Raising a lower bound with T1 and T2 operators, a few at a time: 5 electrons in 5 orbitals of the radical C[C]1CN1

The radical C₃H₆N (SMILES C[C]1CN1, with its heavy atoms numbered from the left). Bond lengths in Å: C2–C3 1.46; C3–H9 1.08. We keep 5 electrons in 5 delocalized ROHF/6-31G* orbitals of the doublet, named by their main parts, and freeze the other 26. Filled in the mean field: 1 = σ(C3–H9) + σ(C2–C3), 2 = σ(C3–H9) − σ(C2–C3). Half filled: 3 = sp(C2). Empty: 4 = σ*(C2–C3) − σ*(C3–H9), 5 = σ*(C2–C3) + σ*(C3–H9).

Let a_p and b_p remove an up and a down electron from orbital p, and E_pq = a_p†a_q + b_p†b_q. Then H = Σ h_pq E_pq + ½ Σ (pq|rs) (E_pq E_rs − δ_qr E_ps) is defined by these rounded integrals, with h_pq = h_qp and (pq|rs) = (qp|rs) = (rs|pq). Any others are set to zero. That can drop small repulsion integrals, apart from their mean field, which we add to h. With that and the rounding, this H is only a model of the active space. Energies are in millihartree.
h11 = −2631, h22 = −2373, h33 = −1727, h44 = −1700, h55 = −1516, h12 = 88, h13 = −23, h14 = 161, h15 = −110, h23 = −10, h24 = 87, h25 = −118, h34 = −81, h35 = −62, h45 = −26
(11|11) = 597, (11|22) = 529, (11|33) = 350, (11|44) = 539, (11|55) = 518, (22|22) = 529, (22|33) = 344, (22|44) = 501, (22|55) = 513, (33|33) = 555, (33|44) = 421, (33|55) = 286, (44|44) = 572, (44|55) = 461, (55|55) = 583
(12|12) = 143, (13|13) = 17, (14|14) = 103, (15|15) = 61, (23|23) = 16, (24|24) = 76, (25|25) = 102, (34|34) = 23, (45|45) = 69
(11|14) = −79, (11|15) = 30, (11|25) = 24, (11|34) = 28, (11|35) = 16, (11|45) = −25, (22|13) = −15, (22|14) = −33, (22|15) = 20, (22|25) = 38, (22|34) = 16, (22|35) = 15, (33|12) = −88, (33|13) = 37, (33|14) = 43, (33|15) = 41, (33|24) = −87, (33|35) = −21, (33|45) = 67, (44|12) = −68, (44|14) = −48, (44|15) = 50, (44|24) = −36, (44|25) = 28, (44|34) = 20, (44|45) = 34, (55|12) = 80, (55|13) = −24, (55|14) = −50, (55|24) = 55, (55|25) = 37, (55|35) = 22, (55|45) = −51
(12|13) = −15, (12|15) = −32, (12|23) = −16, (12|24) = 58, (12|45) = −81, (13|24) = −15, (14|15) = −24, (14|24) = −42, (14|25) = −61, (14|45) = 20, (15|24) = −35, (15|25) = 49, (15|45) = 29, (24|25) = 15, (24|45) = −42, (25|45) = 26

E₀ is the lowest energy of this finite-basis H for 5 electrons with total spin 1/2. ⟨H⟩ is linear in the moments γ_pq = ⟨E_pq⟩ and Γ(pq|rs) = ⟨E_pq E_rs⟩ − δ_qr γ_ps, the spin-free one- and two-electron reduced density matrices (RDMs). As H is real, we can take the state to be real, with γ_pq = γ_qp and Γ(pq|rs) = Γ(rs|pq) = Γ(qp|sr). Minimizing ⟨H⟩ over all values of the moments that meet a chosen set of necessary conditions is a semidefinite program, and gives a lower bound (the variational 2-RDM method, or bootstrap).

Our operators are the excitations E_pq, the triplet excitations M_pq = √6 b_p†a_q, the singlet pairs S_pq = b_q a_p + b_p a_q, the triplet pairs T_pq = √6 a_q a_p, the hole pairs S† and T†, and c_p = √2 a_p and c†. The square roots only clear fractions. Averaging a state over all directions of its spin leaves γ and Γ unchanged, so we always do so, for trial states too. Then γ and Γ determine the averages of our operators' products, through ⟨a_p†a_q⟩ = γ_pq/2, ⟨a_p†b_r†b_s a_q⟩ = [2Γ(pq|rs) + Γ(ps|rq)]/6 and ⟨a_p†a_r†a_s a_q⟩ = [Γ(pq|rs) − Γ(ps|rq)]/6, and the same with a and b exchanged.

The N-representability conditions that we impose are:
- Sum rules, two for the number of electrons and one for the total spin: Σ γ_pp = 5, Σ_r Γ(pq|rr) = 4γ_pq and Σ Γ(pq|qp) = −4.
- The square O†O has ⟨O†O⟩ ≥ 0 for every real combination O of the operators in a chosen basis, so that their moment matrix ⟨A†B⟩ is positive semidefinite. It has a block for each type of operator, and the constant 1 counts as type E. Complete blocks give the P (S, T), Q (S†, T†) and G (E, M) conditions.

For a cubic operator O, the three-body terms cancel in the anticommutator {O†, O} = O†O + OO†, which we take as its square. So ⟨{O†, O}⟩ ≥ 0 is one more condition on the same moments (Erdahl). Cubic operators in the basis get blocks of their own, with entries ⟨{A†, B}⟩. The blocks Ec and Ma hold the products E_pq c_r (spin 1/2) and M_pq a_r (spin 3/2), and if complete they give the T2 condition. Sc and Ta hold S_pq c_r (spin 1/2) and T_pq a_r (spin 3/2), and give T1. Not all are independent, as S_pq c_r + S_qr c_p + S_rp c_q = 0.

This H is small enough to diagonalize, so we do that first. To make a trial state, we take the main kets of the exact lowest state, and optimize and round their amplitudes. This trial state, which we don't normalize, gives an upper bound. In its kets, pq creates the singlet pair a_p†b_q† + a_q†b_p†, pp creates a_p†b_p†, and a lone p creates a_p†.
ψ = 1000|11 22 3⟩ − 59|11 55 3⟩ − 52|22 44 3⟩ − 46|11 44 3⟩ − 29|22 55 3⟩ + 28|12 55 3⟩ − 25|12 44 3⟩ − 24|12 45 3⟩ + 13|22 45 3⟩ − 12|11 22 4⟩ − 10|24 33 1⟩ + 8|11 33 2⟩ − 8|11 45 3⟩ + 8|14 25 3⟩ + 8|44 55 3⟩ − 4|22 33 1⟩ + 3|11 33 5⟩ − |14 55 3⟩
Its energy is U ≈ −7452.883, and its correlation energy, counted from its first ket, is 29. The orbitals hold 1.99, 1.98, 1.00, 0.02 and 0.02 electrons, each rounded separately. By the gap we mean U minus the lower bound, and by a gain or loss a rise or fall of the lower bound. We also use E₀ to judge our progress and decide when to stop.

We start with every linear and quadratic operator in the basis. The bound is then −7455.162.

At each step we look for single operators or small groups that would rule out the current minimizer, and shortlist them, mainly by cheap estimates that use ψ. We try each candidate by solving again, and keep the one that raises the bound most per operator. Those that we show or work through are picked afterwards: the winner, and a sample that favours large gains and violations. Choices are made before rounding, and ties or very near ties are broken arbitrarily. Gains, losses and computed bounds follow from the rounded gaps, so a very small gain or loss shows as zero. Moments, matrix entries, weights and other diagnostics are each rounded from unrounded values, so they can disagree in the last digits, or show as zero when small. Numbers are computed in floating point unless they are called proved. Proved bounds are rounded outwards, and the windows between them come from the printed numbers, as do percentages. By the minimizer we mean the optimal moments, taken near their analytic centre if they aren't unique.

The dual solution is a certificate: it writes ⟨H⟩ as the bound plus nonnegative terms, such as weighted squares. A term's slack is its value in ψ, so the slacks add up to the gap and show where the bound, or ψ, falls short. In a tight certificate, an operator's square can therefore have a large weight only if the operator nearly annihilates ψ. A certificate's split into squares isn't unique, so squares that we quote in different places can come from different splits. If a square averages to −v at the minimizer, forcing it up to zero should raise the bound by about kv²/2, where k is its stiffness. A new operator often gains more than that, since it allows other squares too. One extra solve gives the stiffness of every square: 1/k = gᵀ(∇²Φ)⁻¹g, where g is the gradient of that average with respect to the independent moments, and Φ = −μ Σ log det is the interior-point solver's barrier, summed over the blocks and scalar inequalities, at the central path's point with μ = gap/200.

Step 1. The gap is 2.279. We try 22 candidates, and show 9.
Slack in each block or other part of the certificate, leaving out any that rounds to zero: E 1.08, M 0.58, S 0.16, S† 0.30, T 0.15, T† 0.01.
The off-diagonal moments that lower the minimizer's energy most, relative to ψ, are Γ(14|14) = −0.117 (−0.103 in ψ; coefficient 103 in ⟨H⟩, counting every term with this moment), Γ(25|25) = −0.127 (−0.117 in ψ; coefficient 102 in ⟨H⟩) and Γ(13|24) = 0.045 (0.020 in ψ; coefficient −30 in ⟨H⟩).
add | lowest eigenvector of the enlarged matrix | eigenvalue −v | eigenvector's square in ψ | k | kv²/2 | gain
E34c1, E34c2 | 0.8 E34c1 − 0.5 E34c2 | −0.0080 | 0.0060 | 2400 | 0.077 | 0.053
M21a2 | M21a2 | −0.00041 | 0.0015 | 7600 | 0.001 | 0.001
M41a5, M42a4 | 0.9 M42a4 − 0.4 M41a5 | −0.0045 | 0.00081 | 13000 | 0.13 | 0.164
M53a5 | M53a5 | −0.010 | 0.011 | 480 | 0.024 | 0.025
S14c5, S23c5 | 0.8 S23c5 + 0.5 S14c5 | −0.0062 | 0.010 | 3000 | 0.058 | 0.050
S33c2, S34c1, S34c2 | 0.8 S34c1 − 0.4 S34c2 + 0.4 S33c2 | −0.010 | 0.0058 | 3400 | 0.17 | 0.103
S34c1, S34c2 | 0.8 S34c1 − 0.5 S34c2 | −0.0082 | 0.0056 | 2600 | 0.087 | 0.057
T12a4 | T12a4 | −0.0028 | 0.00043 | 6900 | 0.027 | 0.033
T24a5 | T24a5 | −0.00041 | 0.00022 | 5200 | <0.001 | 0.001
We keep M41a5 and M42a4. Since M41a5 takes an electron from the nearly empty orbital 5, and its adjoint puts an electron into the nearly full orbital 1, both nearly annihilate ψ, and its square averages to only 0.045 there. The new certificate has M41a5 in the square of M42a4 − 0.54 M41a5, with weight 53, and its cross terms with M41a5 supply −57 of the coefficient −162 of Γ(12|54) in ⟨H⟩.

Step 2. The gap is 2.115. We try 69 candidates, and show 7.
Gains from some candidates: E34c1, E34c2 and E55c1 → 0.060; M23a5 → 0.037; M42a3 → 0.050; M42a5 → 0.004; M53a5 → 0.034; S34c1 and S34c2 → 0.045; T13a4, T13a5 and T23a5 → 0.061.
A larger group can help where its members can't. So when progress is slow, we may also add many of a block's operators at once, and repeatedly drop those that the certificate needs least. Of the groups along the way that are small enough for one step (never over 14) and keep over 15% of the gain that the pruning starts with, we take the one that gains most per operator. Blocks that are hardly violated or lack fewer than four operators are left out. A dash means that the operators added gain too little to be worth pruning, or that pruning left no such group. In block Ec the pruning starts from only 64 of the missing operators.
block | lowest eigenvalue if complete | missing operators | gain from all | group left by pruning | its gain | per operator
Ec | −0.025 | 125 | 2.021 | E11c2, E12c2, E14c4, E21c2, E22c1, E22c2, E24c4, E34c1, E44c2, E45c1, E45c2, E54c2, E55c1, E55c2 | 0.390 | 0.028
Ma | −0.017 | 48 | 1.521 | M11a3, M11a5, M12a4, M12a5, M21a2, M21a4, M31a5, M32a4, M41a2, M41a4, M42a5, M51a5, M52a4, M53a5 | 0.829 | 0.059
Sc | −0.025 | 50 | 1.724 | S11c5, S12c5, S13c4, S13c5, S14c2, S22c4, S22c5, S23c4, S23c5, S33c1, S34c1, S44c1, S55c1, S55c2 | 0.458 | 0.033
Ta | −0.0075 | 10 | 0.354 | T12a3, T12a4, T12a5, T13a4, T13a5, T14a5, T23a4, T23a5, T24a5, T34a5 | 0.354 | 0.035
We keep M11a3, M11a5, M12a4, M12a5, M21a2, M21a4, M31a5, M32a4, M41a2, M41a4, M42a5, M51a5, M52a4 and M53a5.

Step 3. The gap is 1.286. We try 44 candidates, and show 12.
(a) The minimizer has Γ(11|44) = 0.0125 (0.0148 in ψ) and γ55 = 0.0170 (0.0155 in ψ). For A = S14c5 and B = S45c1,
⟨{A†, A}⟩ = 4 − 2γ11 − 2γ44 − 2γ55 + 2Γ(11|44) + Γ(11|55) + 2Γ(14|41) + Γ(44|55) = 0.0058
⟨{A†, B}⟩ = −2 + γ11 + γ44 + γ55 − Γ(11|44) − Γ(14|41) + Γ(15|51) − Γ(44|55) − Γ(45|54) = −0.0099, ⟨{B†, B}⟩ = 4 − 2γ11 − 2γ44 − 2γ55 + Γ(11|44) + Γ(11|55) + 2Γ(44|55) + 2Γ(45|54) = 0.0133
So O = A + 0.7B has ⟨{O†, O}⟩ = −0.0015, against 0.00026 in ψ.
Adding S14c5 and S45c1 would give the enlarged matrix the lowest eigenvalue −0.0010, whose eigenvector's square has stiffness 49000, which suggests a gain of 0.025. They gain 0.027, though neither helps alone.
(b) The minimizer has Γ(35|53) = −0.004 (−0.008 in ψ; coefficient 0 in ⟨H⟩) and Γ(22|35) = −0.0032 (0.0002 in ψ; coefficient 30 in ⟨H⟩). For A = M22a5, B = M53a5, C = M12a5 and D = M12a4,
⟨{A†, A}⟩ = 3γ22 − 3Γ(22|22) − Γ(22|55) − 2Γ(25|52) = 0.0117
⟨{A†, B}⟩ = −Γ(22|35) − 2Γ(23|52) = 0.0028, ⟨{B†, B}⟩ = 3γ55 − Γ(33|55) − 2Γ(35|53) − 3Γ(55|55) = 0.0020
⟨{A†, C}⟩ = 3γ12 − 3Γ(12|22) − 2Γ(12|55) − Γ(15|52) = 0.0121, ⟨{B†, C}⟩ = −Γ(12|35) − 2Γ(15|32) = −0.0014, ⟨{C†, C}⟩ = 3γ11 − 2Γ(11|22) − 2Γ(11|55) − Γ(12|21) − Γ(15|51) + Γ(22|55) − Γ(25|52) = 0.018
⟨{A†, D}⟩ = −2Γ(12|54) − Γ(14|52) = −0.0173, ⟨{B†, D}⟩ = 0, ⟨{C†, D}⟩ = −2Γ(11|45) − Γ(14|51) + Γ(22|45) − Γ(24|52) = −0.0125, ⟨{D†, D}⟩ = 3γ11 − 2Γ(11|22) − 2Γ(11|44) − Γ(12|21) − Γ(14|41) + Γ(22|44) − Γ(24|42) = 0.037
So O = A − 0.9B − 0.5C + 0.3D has ⟨{O†, O}⟩ = −0.0039, against 0.0092 in ψ.
Adding M22a5 would give eigenvalue −0.0025 and stiffness 9900, so we expect 0.031. It gains 0.070.
(c) The minimizer has Γ(35|53) = −0.004 (−0.008 in ψ; coefficient 0 in ⟨H⟩) and Γ(44|55) = 0.008 (0.004 in ψ). For A = M53a5 and B = M43a4,
⟨{A†, A}⟩ = 3γ55 − Γ(33|55) − 2Γ(35|53) − 3Γ(55|55) = 0.0020
⟨{A†, B}⟩ = −Γ(44|55) − 2Γ(45|54) = −0.0099, ⟨{B†, B}⟩ = 3γ44 − Γ(33|44) − 2Γ(34|43) − 3Γ(44|44) = 0.020
So O = A + 0.5B has ⟨{O†, O}⟩ = −0.0029, against 0.0038 in ψ.
Adding M43a4 would give eigenvalue −0.0032 and stiffness 6400, so we expect 0.033. It gains 0.033.
Gains from other candidates: M11a2 → 0.025; M11a4 → 0.017; M22a4 → 0.025; M23a5 → 0.007; M32a5 → 0.054; M42a3 → 0.044; M44a5 → 0.037; M52a5 → 0.050; T13a4, T13a5 and T23a5 → 0.036.
We keep M22a5.

Step 4. The gap is 1.216. We try 40 candidates.
Terms with most slack, taking at most one from each block: the square of E24 + 0.78 E55 + 0.65 E12 − 1.55 + … with weight 156 has 0.20; the square of M21a4 + 0.56 M12a4 + 0.49 M22a5 − 0.41 M53a5 + … with weight 41 has 0.17; the square of M14 + 0.41 M15 − 0.4 M24 − 0.35 M25 + … with weight 44 has 0.12.
Off the diagonal, the energy is lowered most by Γ(11|34) = −0.044 (−0.023 in ψ; coefficient 56 in ⟨H⟩), Γ(14|14) = −0.112 (−0.103 in ψ; coefficient 103 in ⟨H⟩), Γ(22|34) = −0.043 (−0.023 in ψ; coefficient 32 in ⟨H⟩) and Γ(13|24) = 0.035 (0.020 in ψ; coefficient −30 in ⟨H⟩).
As a check, we then solve for each operator not yet in block Ma, with these gains: M11a2 → 0.055; M11a4 → 0.019; M12a3 → 0.005; M13a4 → 0.011; M13a5 → 0.007; M14a5 → 0.006; M21a3 → 0.003; M21a5 → 0.050; M22a3 → 0.012; M22a4 → 0.015; M23a4 → 0.032; M23a5 → 0.010; M24a5 → 0.007; M31a2 → 0.023; M31a3 → 0.004; M31a4 → 0.009; M32a3 → 0.028; M32a5 → 0.026; M33a4 → 0.008; M33a5 → 0.005; M34a5 → 0.004; M41a3 → 0.014; M42a3 → 0.031; M43a4 → 0.012; M43a5 → 0.012; M44a5 → 0.055; M51a2 → 0.024; M51a3 → 0.000; M51a4 → 0.023; M52a3 → 0.039; M52a5 → 0.049; M53a4 → 0.012; M54a5 → 0.005.
The best of these is also the best of our candidates. We keep M11a2.

Step 5. The gap is 1.161. We try 38 candidates, and show 7.
Slack by part: E 0.41, M 0.18, S 0.04, S† 0.08, T 0.04, T† 0.05, Ma 0.36.
For A = M12a4, B = M22a5, C = M22a4 and D = M11a5,
⟨{A†, A}⟩ = 3γ11 − 2Γ(11|22) − 2Γ(11|44) − Γ(12|21) − Γ(14|41) + Γ(22|44) − Γ(24|42) = 0.03795
⟨{A†, B}⟩ = −2Γ(12|54) − Γ(14|52) = −0.01799, ⟨{B†, B}⟩ = 3γ22 − 3Γ(22|22) − Γ(22|55) − 2Γ(25|52) = 0.01390
⟨{A†, C}⟩ = 3γ12 − 3Γ(12|22) − 2Γ(12|44) − Γ(14|42) = −0.01279, ⟨{B†, C}⟩ = −Γ(22|45) − 2Γ(24|52) = −0.00269, ⟨{C†, C}⟩ = 3γ22 − 3Γ(22|22) − Γ(22|44) − 2Γ(24|42) = 0.0198
⟨{A†, D}⟩ = Γ(12|54) − Γ(14|52) = 0.02359, ⟨{B†, D}⟩ = −Γ(11|22) − 2Γ(12|21) = −0.01421, ⟨{C†, D}⟩ = 0, ⟨{D†, D}⟩ = 3γ11 − 3Γ(11|11) − Γ(11|55) − 2Γ(15|51) = 0.0196
So O = A + 0.8B + 0.7C − 0.6D has ⟨{O†, O}⟩ = −0.00077, against 0.0012 in ψ.
Adding M22a4 would give eigenvalue −0.0011 and stiffness 10000, so we expect 0.006. It gains 0.014.
Other candidates:
add | eigenvector | −v | in ψ | k | kv²/2 | gain
M14a5 | 0.7 M42a5 + 0.4 M52a4 − 0.3 M31a5 + 0.012 M14a5 + … | −0.00038 | 0.0023 | 28000 | 0.002 | 0.006
M23a5 | 0.5 M42a5 + 0.5 M41a5 − 0.4 M22a5 + 0.012 M23a5 + … | −0.00032 | 0.00088 | 76000 | 0.004 | 0.012
M32a5 | 0.6 M31a5 + 0.6 M32a5 − 0.3 M32a4 + 0.2 M12a5 + … | −0.0043 | 0.0027 | 2600 | 0.024 | 0.041
M51a4 | 0.8 M51a4 − 0.4 M51a5 − 0.3 M52a4 + 0.3 M41a5 + … | −0.0029 | 0.0017 | 7000 | 0.029 | 0.029
M52a5 | 0.6 M52a5 − 0.4 M42a5 + 0.4 M11a2 − 0.3 M52a4 + … | −0.0021 | 0.0010 | 21000 | 0.046 | 0.059
T13a4, T13a5, T23a5 | 0.7 T23a5 + 0.6 T13a5 − 0.3 T13a4 | −0.0059 | 0.0018 | 1900 | 0.033 | 0.024
We keep M52a5.

Step 6. The gap is 1.102. We try 37 candidates, and show 11.
The minimizer has Γ(34|43) = −0.014 (−0.008 in ψ; coefficient 23 in ⟨H⟩). For A = S34c1 and B = S34c2,
⟨{A†, A}⟩ = 4 − 2γ11 − 2γ33 − 2γ44 + Γ(11|33) + Γ(11|44) + 2Γ(33|44) + 2Γ(34|43) = 0.001
⟨{A†, B}⟩ = −2γ12 + Γ(12|33) + Γ(12|44) = 0.0090, ⟨{B†, B}⟩ = 4 − 2γ22 − 2γ33 − 2γ44 + Γ(22|33) + Γ(22|44) + 2Γ(33|44) + 2Γ(34|43) = 0.008
So O = A − 0.7B has ⟨{O†, O}⟩ = −0.0077, against 0.0082 in ψ.
Adding S34c1 and S34c2 would give eigenvalue −0.0053 and stiffness 1100, so we expect 0.015. They gain 0.010, though neither helps alone.
Other candidates:
add | eigenvector | −v | in ψ | k | kv²/2 | gain
E34c1, E34c2, E55c1 | 0.8 E34c1 − 0.6 E34c2 − 0.1 E55c1 | −0.0059 | 0.0066 | 1100 | 0.019 | 0.013
M24a5 | 0.8 M42a5 + 0.4 M41a5 − 0.2 M31a5 − 0.015 M24a5 + … | −0.00047 | 0.0013 | 56000 | 0.006 | 0.014
M31a3 | 0.7 M11a5 + 0.4 M12a5 − 0.3 M41a4 + 0.008 M31a3 + … | −0.00020 | 0.0018 | 67000 | 0.001 | 0.006
M31a4 | 0.5 M42a4 + 0.5 M11a2 − 0.4 M11a5 − 0.2 M31a4 + … | −0.00057 | 0.0012 | 31000 | 0.005 | 0.012
M32a5 | 0.6 M32a5 + 0.5 M31a5 − 0.4 M52a5 − 0.2 M32a4 + … | −0.0045 | 0.0025 | 2600 | 0.026 | 0.050
M42a3 | 0.7 M42a4 + 0.4 M11a2 − 0.3 M41a5 + 0.017 M42a3 + … | −0.00065 | 0.00053 | 70000 | 0.015 | 0.033
M43a4 | 0.9 M53a5 + 0.4 M43a4 − 0.2 M22a5 − 0.2 M52a5 + … | −0.0017 | 0.0035 | 5300 | 0.008 | 0.013
M51a2 | 0.6 M11a5 − 0.5 M22a5 − 0.4 M12a4 − 0.013 M51a2 + … | −0.00051 | 0.0013 | 59000 | 0.008 | 0.018
M52a3 | 0.6 M52a4 − 0.4 M51a5 + 0.4 M42a5 + 0.017 M52a3 + … | −0.00080 | 0.0012 | 95000 | 0.030 | 0.047
S34c1, S34c2, S35c2 | 0.8 S34c1 − 0.5 S34c2 − 0.2 S35c2 | −0.0069 | 0.0026 | 980 | 0.023 | 0.015
We keep M32a5. Since M32a5 takes an electron from the nearly empty orbital 5, and its adjoint puts an electron into the nearly full orbital 2, both nearly annihilate ψ, and its square averages to only 0.018 there. The new certificate has M32a5 in the square of M11a2 + 0.86 M52a5 + 0.8 M51a5 − 0.52 M32a5 + …, with weight 9.2, and its cross terms with M32a5 supply 16 of the coefficient 30 of Γ(22|35) in ⟨H⟩.

Step 7. The gap is 1.052. We try 37 candidates, and show 7.
The minimizer has Γ(23|35) = −0.04 (0.00 in ψ; coefficient 0 in ⟨H⟩) and Γ(55|55) = 0.0130 (0.0117 in ψ). For A = M52a5, B = M41a5 and C = M33a5,
⟨{A†, A}⟩ = 3γ55 − Γ(22|55) − 2Γ(25|52) − 3Γ(55|55) = 0.0090
⟨{A†, B}⟩ = −2Γ(12|54) − Γ(14|52) = −0.0178, ⟨{B†, B}⟩ = 3γ44 − 2Γ(11|44) + Γ(11|55) − Γ(14|41) − Γ(15|51) − 2Γ(44|55) − Γ(45|54) = 0.045
⟨{A†, C}⟩ = −2Γ(23|35) − Γ(25|33) = 0.077, ⟨{B†, C}⟩ = −2Γ(13|34) − Γ(14|33) = 0.057, ⟨{C†, C}⟩ = 3γ33 − 3Γ(33|33) − Γ(33|55) − 2Γ(35|53) = 2.99
So O = A + 0.4B − 0.03C has ⟨{O†, O}⟩ = −0.0013, against 0.0028 in ψ.
Adding M33a5 would give eigenvalue −0.0020 and stiffness 2600, so we expect 0.005. It gains 0.014.
Other candidates:
add | eigenvector | −v | in ψ | k | kv²/2 | gain
M13a4 | 0.7 M11a2 + 0.4 M21a4 + 0.3 M12a4 − 0.017 M13a4 + … | −0.00071 | 0.0014 | 83000 | 0.021 | 0.033
M23a4 | 0.8 M21a2 − 0.5 M41a4 − 0.2 M51a5 − 0.022 M23a4 + … | −0.0012 | 0.0016 | 37000 | 0.027 | 0.037
M32a3 | 0.8 M22a5 − 0.4 M12a5 + 0.4 M12a4 − 0.04 M32a3 + … | −0.0034 | 0.0048 | 2000 | 0.012 | 0.033
M43a4 | 0.9 M53a5 + 0.4 M43a4 − 0.1 M22a5 + 0.1 M11a3 + … | −0.0022 | 0.0036 | 4600 | 0.011 | 0.017
M43a5 | 0.5 M42a5 + 0.4 M11a2 − 0.3 M53a5 + 0.1 M43a5 + … | −0.00032 | 0.0028 | 19000 | 0.001 | 0.003
M52a3 | 0.6 M52a4 − 0.4 M51a5 + 0.4 M42a5 + 0.019 M52a3 + … | −0.00093 | 0.0018 | 58000 | 0.025 | 0.050
We keep M52a3.

Step 8. The gap is 1.002. We try 36 candidates, and show 6.
Gains from some candidates: M21a5, M31a3 and M31a4 → 0.064; M23a4 → 0.041; M31a4 → 0.015; M32a3 → 0.023; M43a4 → 0.019; S34c1 and S34c2 → 0.005.
We again add many operators at once and prune them. In block Ec the pruning starts from only 64 of the missing operators.
block | lowest eigenvalue if complete | missing operators | gain from all | group left by pruning | its gain | per operator
Ec | −0.013 | 125 | 0.908 | – | – | –
Ma | −0.0069 | 29 | 0.408 | M21a5, M23a4 | 0.069 | 0.035
Sc | −0.014 | 50 | 0.614 | S11c2, S11c3, S11c4, S11c5, S22c4, S23c5, S33c2, S34c1, S35c1, S44c1, S44c2, S45c2, S55c1, S55c2 | 0.103 | 0.0074
Ta | −0.0033 | 10 | 0.090 | – | – | –
We keep M23a4.

Step 9. The gap is 0.961. We try 52 candidates, and show 10.
The minimizer has Γ(34|43) = −0.014 (−0.008 in ψ; coefficient 23 in ⟨H⟩). For A = E34c1 and B = E34c2,
⟨{A†, A}⟩ = 2γ33 − Γ(11|33) + Γ(11|44) + 2Γ(34|43) = 0.0027
⟨{A†, B}⟩ = −Γ(12|33) + Γ(12|44) = 0.0093, ⟨{B†, B}⟩ = 2γ33 − Γ(22|33) + Γ(22|44) + 2Γ(34|43) = 0.009
So O = A − 0.7B has ⟨{O†, O}⟩ = −0.0059, against 0.0089 in ψ.
Adding E34c1 and E34c2 would give eigenvalue −0.0039 and stiffness 630, so we expect 0.005. They gain 0.004, though neither helps alone.
Other candidates:
add | eigenvector | −v | in ψ | k | kv²/2 | gain
M21a5 | 0.5 M11a5 − 0.5 M21a5 + 0.4 M21a4 − 0.3 M12a4 + … | −0.0018 | 0.0023 | 11000 | 0.018 | 0.028
M31a2 | 0.6 M21a2 + 0.4 M31a5 + 0.3 M11a5 − 0.021 M31a2 + … | −0.0011 | 0.0020 | 20000 | 0.012 | 0.028
M32a3 | 0.7 M22a5 + 0.4 M12a4 − 0.4 M12a5 − 0.03 M32a3 + … | −0.0025 | 0.0040 | 2400 | 0.008 | 0.022
M33a4 | 0.7 M41a4 + 0.5 M52a4 + 0.3 M42a5 − 0.03 M33a4 + … | −0.0018 | 0.0028 | 4500 | 0.007 | 0.018
M33a4, M51a3, M51a4 | 0.6 M52a4 − 0.6 M51a4 + 0.4 M41a4 + 0.2 M42a5 + … | −0.0033 | 0.0031 | 2800 | 0.015 | 0.054
M42a3 | 0.7 M42a4 − 0.3 M41a5 + 0.3 M11a2 + 0.015 M42a3 + … | −0.00055 | 0.00062 | 65000 | 0.010 | 0.024
M43a4 | 0.9 M53a5 + 0.4 M43a4 − 0.1 M22a5 + 0.1 M12a5 + … | −0.0025 | 0.0040 | 5200 | 0.016 | 0.022
M51a4 | 0.6 M51a4 − 0.5 M52a4 + 0.3 M52a5 − 0.3 M53a5 + … | −0.0011 | 0.0017 | 18000 | 0.011 | 0.025
S33c1, S34c1, S35c1 | 0.7 S34c1 + 0.6 S33c1 − 0.3 S35c1 | −0.0044 | 0.0073 | 1100 | 0.011 | 0.010
We keep M21a5.

Step 10. The gap is 0.933. We try 33 candidates, and show 7.
The minimizer has Γ(44|55) = 0.0074 (0.0040 in ψ). For A = M42a5, B = M41a5, C = M52a4 and D = M24a5,
⟨{A†, A}⟩ = 3γ44 − 2Γ(22|44) + Γ(22|55) − Γ(24|42) − Γ(25|52) − 2Γ(44|55) − Γ(45|54) = 0.024895
⟨{A†, B}⟩ = −2Γ(12|44) + Γ(12|55) − Γ(14|42) − Γ(15|52) = −0.027718, ⟨{B†, B}⟩ = 3γ44 − 2Γ(11|44) + Γ(11|55) − Γ(14|41) − Γ(15|51) − 2Γ(44|55) − Γ(45|54) = 0.04597
⟨{A†, C}⟩ = −3Γ(45|45) = −0.01842, ⟨{B†, C}⟩ = 0, ⟨{C†, C}⟩ = 3γ55 + Γ(22|44) − 2Γ(22|55) − Γ(24|42) − Γ(25|52) − 2Γ(44|55) − Γ(45|54) = 0.0445
⟨{A†, D}⟩ = −3Γ(24|24) = 0.2799, ⟨{B†, D}⟩ = −3Γ(14|24) = −0.1460, ⟨{C†, D}⟩ = 3Γ(25|25) = −0.3618, ⟨{D†, D}⟩ = 3γ22 − 2Γ(22|44) − 2Γ(22|55) − Γ(24|42) − Γ(25|52) + Γ(44|55) − Γ(45|54) = 5.91
So O = A + 0.55B + 0.3C − 0.017D has ⟨{O†, O}⟩ = −0.00012, against 0.00039 in ψ.
Adding M24a5 would give eigenvalue −0.00050 and stiffness 35000, so we expect 0.004. It gains 0.012.
Other candidates:
add | eigenvector | −v | in ψ | k | kv²/2 | gain
M13a5 | 0.6 M12a5 + 0.3 M32a5 + 0.3 M21a4 − 0.013 M13a5 + … | −0.00041 | 0.0019 | 57000 | 0.005 | 0.013
M31a2 | 0.6 M21a2 + 0.4 M12a5 + 0.4 M31a5 − 0.022 M31a2 + … | −0.0013 | 0.0026 | 16000 | 0.014 | 0.029
M32a3 | 0.7 M22a5 + 0.4 M12a4 − 0.3 M12a5 − 0.03 M32a3 + … | −0.0020 | 0.0034 | 2700 | 0.005 | 0.018
M33a4 | 0.7 M41a4 + 0.5 M52a4 + 0.3 M42a5 − 0.025 M33a4 + … | −0.0015 | 0.0025 | 4900 | 0.006 | 0.014
M41a3 | 0.8 M41a4 − 0.3 M21a2 + 0.3 M52a4 + 0.017 M41a3 + … | −0.00074 | 0.0014 | 66000 | 0.018 | 0.024
M43a4 | 0.9 M53a5 + 0.4 M43a4 + 0.1 M12a5 + 0.1 M11a3 + … | −0.0027 | 0.0040 | 4900 | 0.018 | 0.021
We keep M31a2.

In tables, O combines the new operators, and perhaps some already in the basis, so that its square has a negative average at the minimizer.

Steps 11 to 14, showing only what we keep:
step | gap | add | O | ⟨{O†, O}⟩ | in ψ | gain
11 | 0.904 | M41a3 | M41a4 − 0.5 M21a2 + 0.4 M52a4 + 0.1 M42a5 + 0.02 M23a4 + 0.02 M41a3 | −0.00025 | 0.0013 | 0.021
12 | 0.883 | M31a4 | M32a5 + 0.8 M12a5 − 0.8 M31a4 + 0.6 M32a4 + 0.5 M21a5 + 0.2 M12a4 | −0.0022 | 0.0070 | 0.020
13 | 0.863 | M43a4 | M53a5 + 0.4 M43a4 | −0.0029 | 0.0048 | 0.026
14 | 0.837 | M51a4 | M51a4 − 0.6 M31a4 − 0.6 M52a4 + 0.5 M32a5 + 0.4 M32a4 + 0.4 M41a5 | −0.0019 | 0.0033 | 0.021

At steps 1 and 9 we also tried adding many operators at once and pruning them, but got no better small group. At step 11 we also tried adding many operators at once and pruning them. Along the way we also measured M31a4 and M43a4 together, which would have gained 0.046. That is more per operator than our choice, but we passed them over for gaining too little in all. With 28 operators added, the bound is −7453.699 and the gap is 0.816. We stop here to keep the program small.

To judge what completing one block would gain, we can add up kv²/2 over the negative eigenvectors that it would have at the last minimizer:
block | lowest eigenvalue | Σ kv²/2 | gain
Ec | −0.0092 | 1.6 | 0.722
Ma | −0.0030 | 0.12 | 0.222
Sc | −0.011 | 0.32 | 0.457
Ta | −0.0025 | 0.026 | 0.061
Completing every cubic block would leave a gap of 0.092.

To see which of the first 13 choices still matter, we take each out of the final basis in turn:
operators | gain when added | loss if removed now
M41a5, M42a4 | 0.164 | 0.136
M11a3, M11a5, M12a4, M12a5, M21a2, M21a4, M31a5, M32a4, M41a2, M41a4, M42a5, M51a5, M52a4, M53a5 | 0.829 | 1.106
M22a5 | 0.070 | 0.037
M11a2 | 0.055 | 0.035
M52a5 | 0.059 | 0.091
M32a5 | 0.050 | 0.097
M52a3 | 0.050 | 0.041
M23a4 | 0.041 | 0.047
M21a5 | 0.028 | 0.040
M31a2 | 0.029 | 0.028
M41a3 | 0.021 | 0.011
M31a4 | 0.020 | 0.036
M43a4 | 0.026 | 0.026

A cheaper search takes the candidate with the highest score per operator at each step, without trying the others. Let −v be the lowest eigenvalue that the candidate's block would have at the minimizer, and s the average in ψ of that eigenvector's square. To offset the factors √6, we divide the violations in blocks Ma and Ta by 1.5 before comparing them. From the same start, each score picks up to 16 operators, and stops sooner if it finds no candidate that fits. These are its picks, and the gap after each:
By the violation v: M53a5 → 2.254; S34c1 and S34c2 → 2.221; S33c2 → 2.176; S23c5 → 2.148; S33c5 → 2.114; S13c5 → 2.088; S13c4 and S23c4 → 2.022; S33c4 → 1.970; S33c1 → 1.913; S34c5 → 1.868; S15c4 → 1.829; S14c5 → 1.771; S35c1 and S35c2 → 1.689.
By the relative violation v/(v + s): T12a4 → 2.246; T12a3 → 2.226; T12a5 → 2.205; T24a5 → 2.155; T34a5 → 2.143; T14a5 → 2.137; M53a5 → 2.083; S33c2 → 2.075; T23a4 → 2.035; S14c3 → 2.015; M43a4 → 1.980; S13c4 → 1.891; S34c2 → 1.835; S35c2 → 1.809; S35c1 → 1.796; S15c2 → 1.764.
By their product v²/(v + s): M53a5 → 2.254; S11c4, S11c5 and S22c4 → 2.096; S14c5, S15c4 and S23c5 → 1.948; S13c4 → 1.898; S23c4 → 1.882; S34c1 and S34c2 → 1.794; S33c1 → 1.774; S13c5 → 1.747; S33c4 → 1.709; S35c1 and S35c2 → 1.638.
By the estimate kv²/2, capped at gap × v/(v + s): M41a5 and M42a4 → 2.115; S33c2 and S34c1 → 2.050; S23c4 → 2.004; M42a3 → 1.950; M23a5 → 1.909; S13c5, S33c1, S33c4 and S33c5 → 1.725; M51a4 and M52a4 → 1.589; M52a5 → 1.515; S15c4 → 1.479; M11a2 → 1.418.
The search above, which also added many operators at once and pruned them, left 1.286 after 16 operators.

The sum-of-squares certificate for the conditions that we chose, rounded to rational numbers and verified in exact arithmetic, proves E₀ ≥ −7453.700. These are some of its main squares:
weight | operator | slack
281 | E14 − 0.59 E25 − 0.43 E24 + 0.98 + … | 0.04
71 | M21a4 + 0.36 M12a4 + 0.29 M12a5 + 0.17 M11a5 + … | 0.06
40 | M21a2 − 0.77 M51a5 + 0.7 M52a4 + 0.54 M42a4 + … | 0.05
23 | M52a5 + 0.64 M11a2 + 0.56 M41a5 − 0.52 M41a4 + … | 0.03
15 | M11a5 − 0.77 M12a4 − 0.61 M22a5 + 0.51 M31a5 + … | 0.06
13 | M52a4 + 0.7 M41a4 − 0.54 M51a5 − 0.49 M12a5 + … | 0.04

With the trial state, we have proved −7453.700 ≤ E₀ ≤ −7452.882, a window of 0.818, or 2.8% of ψ's correlation energy. Our earlier diagonalization gave E₀ ≈ −7452.930, so the lower bound is off by 0.770 and the upper by 0.048.